Classical Heisenberg spins on the zincblende lattice, with J₁, J₂, J₂′, J₃ and J₄

The infinite zincblende lattice has sites (0,0,0) of type A and (1,1,1) of type B, repeated with periods (2,2,0), (2,0,2) and (0,2,2), with metric R² = x² + y² + z². Each site has a classical unit vector S in three dimensions, and H = Σ J Sᵢ·Sⱼ, counting each pair once, with couplings labelled by symmetry class.

class | R² | example | pairs per site
1 | 3 | (0,0,0) to (1,1,1), A–B | 2
2 | 8 | (0,0,0) to (2,2,0), A–A | 3
2′ | 8 | (−1,−1,1) to (1,1,1), B–B | 3
3 | 11 | (0,0,0) to (−3,1,1), A–B | 6
4 | 16 | (0,0,0) to (4,0,0), A–A | 3/2

Bound the ground-state energy per site, E₀, for (J₁, J₂, J₂′, J₃, J₄) = (4, 2, 4, −1, −1), (6, 4, 2, 1, 1), (−12, 2, 2, −3, 1) and (10, −10, −6, 1, 4).

Decimal bounds are rounded outwards (lower ones down, upper ones up). Gaps come from the printed bounds.

The Luttinger–Tisza method relaxes |S| = 1 on every site to ⟨|S|²⟩ = 1 on average. The energy is then a quadratic form in Fourier modes, so E₀ ≥ min λ(k), where λ is the lowest eigenvalue of Λ = ½ Σ J e^(ik·r), summed over the separations r from one sublattice to another. Here k·r = ux + vy + wz, and the sublattices are those of (0,0,0) and (1,1,1). The nonzero upper entries are
Λ₁₁ = 2J₂(cos 2u cos 2v + cos 2u cos 2w + cos 2v cos 2w) + J₄(cos 4u + cos 4v + cos 4w)
Λ₁₂ = 2J₁(cos u cos v cos w − i sin u sin v sin w) + 2J₃(cos 3u cos v cos w + i sin 3u sin v sin w + cos u cos 3v cos w + i sin u sin 3v sin w + cos u cos v cos 3w + i sin u sin v sin 3w)
Λ₂₂ = 2J₂′(cos 2u cos 2v + cos 2u cos 2w + cos 2v cos 2w)

Symmetric points of the zone, with some exact eigenvalues, are:
k₁ = (0°, 0°, 0°)
k₂ = (90°, 0°, 0°): −2J₂′, 3J₄ − 2J₂
k₃ = (90°, 45°, 0°): −2J₂′, J₄ − 2J₂
k₄ = (45°, 45°, 45°)

For (4, 2, 4, −1, −1), in terms of each class's mean C = ⟨Sᵢ·Sⱼ⟩, the energy per site is E = 8C₁ + 6C₂ + 12C₂′ − 6C₃ − (3/2)C₄ ≥ −67/2. A squared sum of the spins a, b, c, … of a cluster is never negative, and averaging it over the cluster's symmetry images constrains these means. Brackets give the classes of its pairs. Elaborate squares can do better than simple ones, but are listed only where they match the best bound from λ.
On the centred tetrahedron a (1,−1,−1), b (−1,1,−1), c (0,0,0), d (−1,−1,1), e (1,1,1) [ac, bc, cd, ce in class 1; ab, ad, ae, bd, be, de in 2′], L₁ = ⟨|a + b + c + d + e|²⟩ = 5 + 8C₁ + 12C₂′ ≥ 0.
On the regular tetrahedron a (0,0,0), b (−2,2,0), c (−2,0,2), d (0,2,2) [all pairs in class 2], ⟨|a + b + c + d|²⟩ = 4 + 12C₂, so L₂ = 1 + 3C₂ ≥ 0.
On a (0,0,0), b (−2,2,0), c (1,1,1), d (−1,3,1), e (−2,0,2), f (−1,1,3) [ac, bd, ef in 1; ab, ae, be in 2; cd, cf, df in 2′; ad, af, bc, bf, ce, de in 3], ⟨|a + b − c − d + e − f|²⟩ = 6 − 6C₁ + 6C₂ + 6C₂′ − 12C₃, so L₃ = 1 − C₁ + C₂ + C₂′ − 2C₃ ≥ 0.
On a (2,−2,0), b (0,0,0), c (4,0,0), d (2,2,0), e (3,−1,1), f (1,1,1) [ae, bf, ce, df in 1; ab, ac, bd, cd in 2; ef in 2′; af, be, cf, de in 3; ad, bc in 4], ⟨|a − b + c − d + e − f|²⟩ = 6 + 8C₁ − 2C₂′ − 8C₃ − 4C₄, so L₄ = 3 + 4C₁ − C₂′ − 4C₃ − 2C₄ ≥ 0.
On the regular tetrahedron a (1,−1,−1), b (−1,1,−1), c (−1,−1,1), d (1,1,1) [all pairs in class 2′], ⟨|a + b + c + d|²⟩ = 4 + 12C₂′, so L₅ = 1 + 3C₂′ ≥ 0. So E + 157/16 = (13/16)L₁ + (3/2)L₂ + (3/2)L₃ + (3/4)L₄ + (1/2)L₅ ≥ 0.
In floating point, λ = 8.7379, −8, −8, −5.6589 at the symmetric points. The least found is −8.6369, at k = (66.9°, 66.9°, 0°). A grid of N steps along each reciprocal period misses at most B(2π/N)²/8, where B sums bounds on Λ's second derivatives in those phases. With B = 423/8, the grids N = 8, 64, 8192 (refined only where needed, in interval arithmetic) have the least λ = −8.6352, −8.6352, −8.6369, and so prove E₀ ≥ −12.8, −8.699, −8.6370, in 5 s. The eigenvector there would need |S|² = (0.51, 1.49) on the sublattices.
Lyons and Kaplan fix ⟨|S|²⟩ on each type of site, so a shift of Λ’s diagonal that sums to zero costs unit spins nothing. Adding −67/100 on A and 67/100 on B lifts the least λ to −8.3807, at k = (85.8°, 23.4°, 23.4°). With B = 423/8, the grid N = 8192 has the least λ = −8.3807, and so proves E₀ ≥ −8.3808, in 7 s. The eigenvector there would need |S|² = (0.74, 1.26) on the sublattices.
Coplanar spins at azimuth k·r + φ on the site at r (one φ for each sublattice), with k = (99.7°, 0°, 0°), φ = (0°, 0°), all at polar angle 90° (as whenever none is given), have C = (−0.16849, −0.29548, −0.29548, 0.04979, 0.92645) and E ≤ −8.3549. So −8.3808 ≤ E₀ ≤ −8.3549. Relative to the size of the upper bound, the gaps were 301% (bonds), 17% (squares), 3.4% (Luttinger–Tisza) and 0.31% (Lyons–Kaplan).

For (6, 4, 2, 1, 1), E = 12C₁ + 12C₂ + 6C₂′ + 6C₃ + (3/2)C₄ ≥ −75/2.
On the centred tetrahedron a (0,0,0), b (2,2,0), c (1,1,1), d (2,0,2), e (0,2,2) [ac, bc, cd, ce in 1; ab, ad, ae, bd, be, de in 2], L₆ = ⟨|a + b + c + d + e|²⟩ = 5 + 8C₁ + 12C₂ ≥ 0.
On a (2,0,−2), b (1,−1,−1), c (3,1,−1), d (2,−2,0), e (0,0,0), f (4,0,0), g (2,2,0), k (3,−1,1), l (1,1,1), m (2,0,2) [ab, ac, bd, be, cf, cg, dk, el, fk, gl, km, lm in 1; ad, ae, af, ag, de, df, dm, eg, em, fg, fm, gm in 2; bc, bk, bl, ck, cl, kl in 2′; ak, al, bf, bg, bm, cd, ce, cm, dl, ek, fl, gk in 3; am, dg, ef in 4], ⟨|a + b + c + d + e + f + g + k + l + m|²⟩ = 10 + 24C₁ + 24C₂ + 12C₂′ + 24C₃ + 6C₄, so L₇ = 5 + 12C₁ + 12C₂ + 6C₂′ + 12C₃ + 3C₄ ≥ 0. So E + 25/4 = (1/4)L₁ + (1/2)L₆ + (1/2)L₇ ≥ 0.
Here λ = 0, −5, −7, −4.8541 at the symmetric points. The least found is −7, at k₃. That is weaker than the bound so far. The eigenvector at (90°, 45°, 0°) would need |S|² = (2, 0) on the sublattices.
Adding 5/4 on A and −5/4 on B lifts the least λ to −25/4, at k = (72°, 36°, 0°).
Coplanar spins with k = (108°, 0°, −144°), φ = (0°, 180°) have C = (−1/4, −1/4, −1/4, 1/6, 1/6) and E = −25/4. So E₀ = −25/4. The gaps were 500% (bonds) and 0 (squares).

For (−12, 2, 2, −3, 1), E = −24C₁ + 6C₂ + 6C₂′ − 18C₃ + (3/2)C₄ ≥ −111/2.
On (0,0,0), (4,0,0), (1,1,1) [ac in 1; bc in 3; ab in 4], ⟨|a + b − 2c|²⟩ = 6 − 4C₁ − 4C₃ + 2C₄, so L₈ = 3 − 2C₁ − 2C₃ + C₄ ≥ 0. So E + 57/2 = 6L₃ + (3/2)L₈ + 15(1 − C₁) + 3(1 − C₃) ≥ 0.
Here λ = −28.5268, −4, −4, −4.8541 at the symmetric points. The least found is −28.5268, at k₁. That is weaker than the bound so far.
Adding −3/2 on A and 3/2 on B lifts the least λ to −57/2, at k₁.
Collinear spins with k = (0°, 0°, 0°), φ = (0°, 0°) have C = (1, 1, 1, 1, 1) and E = −57/2. So E₀ = −57/2. The gaps were 95% (bonds) and 0 (squares).

For (10, −10, −6, 1, 4), E = 20C₁ − 30C₂ − 18C₂′ + 6C₃ + 6C₄ ≥ −80.
On (0,0,0), (4,0,0), (2,2,0) [ac, bc in 2; ab in 4], ⟨|2c − a − b|²⟩ = 6 − 8C₂ + 2C₄, so L₉ = 3 − 4C₂ + C₄ ≥ 0. So E + 68 = 6L₉ + 20(1 + C₁) + 6(1 − C₂) + 18(1 − C₂′) + 6(1 + C₃) ≥ 0.
Here λ = −68.6833, 12, 12, −15.2195 at the symmetric points. The least found is −68.6833, at k₁. That is weaker than the bound so far. The eigenvector at (0°, 0°, 0°) would need |S|² = (1.22, 0.78) on the sublattices.
Adding 6 on A and −6 on B lifts the least λ to −68, at k₁.
Collinear spins with k = (0°, 0°, 0°), φ = (0°, 180°) have C = (−1, 1, 1, −1, 1) and E = −68. So E₀ = −68. The gaps were 18% (bonds) and 0 (squares).